Bose–Hubbard model on the strained honeycomb lattice at filling 3/2

Each site of the infinite strained honeycomb lattice (zigzag chains, joined by vertical bonds) holds any number of bosons, n = b†b. A site has 2 zigzag bonds and 1 vertical bond.
H = −Σ_zigzag K_ij − 2 Σ_vertical K_ij + Σ u_i, with K_ij = b_i†b_j + h.c. and u = 2n(n − 1).
Bound e, the lowest energy per site at mean density ⟨n⟩ = 3/2.

Bounds and percentage ranges are rounded outwards (lower ends down, upper ends up). Gaps and other percentages come from the printed numbers.

Anderson's bound writes H as a sum of overlapping cluster Hamiltonians h, each at least its lowest level. Single bonds need no chemical potential here. Each h conserves N = Σ n, so small N can be diagonalized (levels at or near the minimum are rounded down, to certified floors). For the tail of large N, h is bounded by a sum of one-site floors, since ±K_ij ≤ n_i + n_j.
A zigzag bond has h = −K₁₂ + ¼(u₁ + u₂). On |2, 1⟩, |3, 0⟩ (symmetrized) it is [−1, −√3; −√3, 3]. For N = 0…4 the lowest levels are 0, −1, −1.562, −1.6458, −1.247. For whole n the floor is 0.5n² − 1.5n ≥ n − 3 on each end, so h ≥ N − 6, which is at least −1 from N = 5 on.
A vertical bond has 2 times the h of a zigzag bond.
So e ≥ −1.6458 + 1/2 × (−3.2916) ≥ −3.292.

For the star of bonds around a site, let h be 0.61u − 0.8n at the centre, plus the mean of 0.17u + 0.25n − K over its 2 zigzag neighbours, plus 0.22u + 0.01n − K for its vertical neighbour. For N = 0…11 the lowest levels are 0, −1.673, −2.602, −3.165, −3.504, −3.668, −3.6736, −3.528, −3.236, −2.8, −2.223, −1.505. For whole n the floor is 1.22n² − 4.02n ≥ 0.7n − 4.56 on the centre, 0.17n² − 0.545n ≥ 0.7n − 2.26 on each of 2 tips and 0.44n² − 1.43n ≥ 0.7n − 2.5 on one tip, so h ≥ 0.7N − 11.58, which is at least −3.18 from N = 12 on. The stars add up to H with u replaced by u − 0.54n, so e ≥ 0.81 − 3.6736 ≥ −2.864.

Trial states bound e from above. The best Gutzwiller product of one-site states that was found has probabilities P(0), P(1), … ≈ 0.104, 0.421, 0.360, 0.102, 0.012, 0.001, <0.001, … with |⟨b⟩| = 1.17. From its unrounded amplitudes, on-site energy 2.9893 and hopping −5.4706 give e ≤ −2.481. Products of clusters of 2 sites, holding all the vertical bonds, give −2.560. Those of 4 sites, holding 1/4 of the zigzag bonds and all the vertical bonds, give −2.574.

In the table, a cluster's bonds first have equal weights within a class, each with its share of its ends. Then each u, n and bond gets its own weight. The chemical potential is optimized for every entry. Sectors up to the listed N are certified one by one, on symmetric states, which hold the lowest level by Perron–Frobenius. A double star is a bond and every bond that touches it. Gaps from the reweighted bounds to −2.574 are relative to T = 5.49, the size of the hopping energy in the cluster product.
clusters | sites | N ≤ | states in the largest sector | e ≥ (equal) | e ≥ (reweighted) | gap | seconds
bonds | 2, 2 | 24 | 13 | −3.292 | −3.292 | 13% | 0.2
stars | 4 | 13 | 308 | −2.875 | −2.864 | 5.3% | 0.6
double stars | 6, 6 | 18 | 16852 | −2.794 | −2.768 | 3.5% | 6
hexagons | 6 | 15 | 3936 | −2.813 | −2.813 | 4.4% | 0.7

Once averaged over the lattice's symmetries, a state has the same ⟨n⟩, ⟨u⟩ and ⟨K⟩ throughout each class, and reweighting exploits that. The optimum of the equally weighted double stars has these uncertified averages:
part | averages | its best share of the class's u or K
α: 2 sites of degree 3 | ⟨n⟩ = 1.50, ⟨u⟩ = 2.81 | 0.59
β: 2 sites of degree 1 | ⟨n⟩ = 1.52, ⟨u⟩ = 2.77 | 0.17
γ: 2 sites of degree 1 | ⟨n⟩ = 1.49, ⟨u⟩ = 2.59 | 0.05
1 zigzag bond α–α | ⟨K⟩ = 2.59 | 0.48
2 vertical bonds α–β | ⟨K⟩ = 2.86 | 0.82
2 zigzag bonds α–γ | ⟨K⟩ = 2.75 | 0.33
δ: 2 sites of degree 3 | ⟨n⟩ = 1.50, ⟨u⟩ = 2.85 | 0.15
ε: 4 sites of degree 1 | ⟨n⟩ = 1.50, ⟨u⟩ = 2.71 | 0.04
4 zigzag bonds δ–ε | ⟨K⟩ = 2.77 | 0.19
1 vertical bond δ–δ | ⟨K⟩ = 2.81 | 0.18
After reweighting, ⟨u⟩ = 2.81 on sites, ⟨K⟩ = 2.75 on zigzag bonds and ⟨K⟩ = 2.82 on vertical bonds. Leaving the weights of n, of u or of the bonds unoptimized gives −2.773, −2.785 or −2.787. With all weights free, also making equivalent sites agree on every P(n) up to n = 5 adds nothing visible. Thus −2.768 ≤ e ≤ −2.574, and the Gutzwiller bound is too high by 1.6% to 5.3% of T.

With the hopping scaled by s, using reweighted hexagons:
s | e ≥ | Gutzwiller e ≤ | its largest |⟨b⟩|
1/4 | 1.078 | 1.242 | 0.99
1/2 | −0.120 | 0.130 | 1.10
3/4 | −1.437 | −1.138 | 1.15
5/4 | −4.223 | −3.866 | 1.18
3/2 | −5.653 | −5.278 | 1.19
2 | −8.552 | −8.150 | 1.20
As e is concave in s, the true hopping energy at s = 1 is at least (−8.552 + 2.574)/1 = −5.978 and at most (−2.574 + 0.12)/0.5 = −4.908.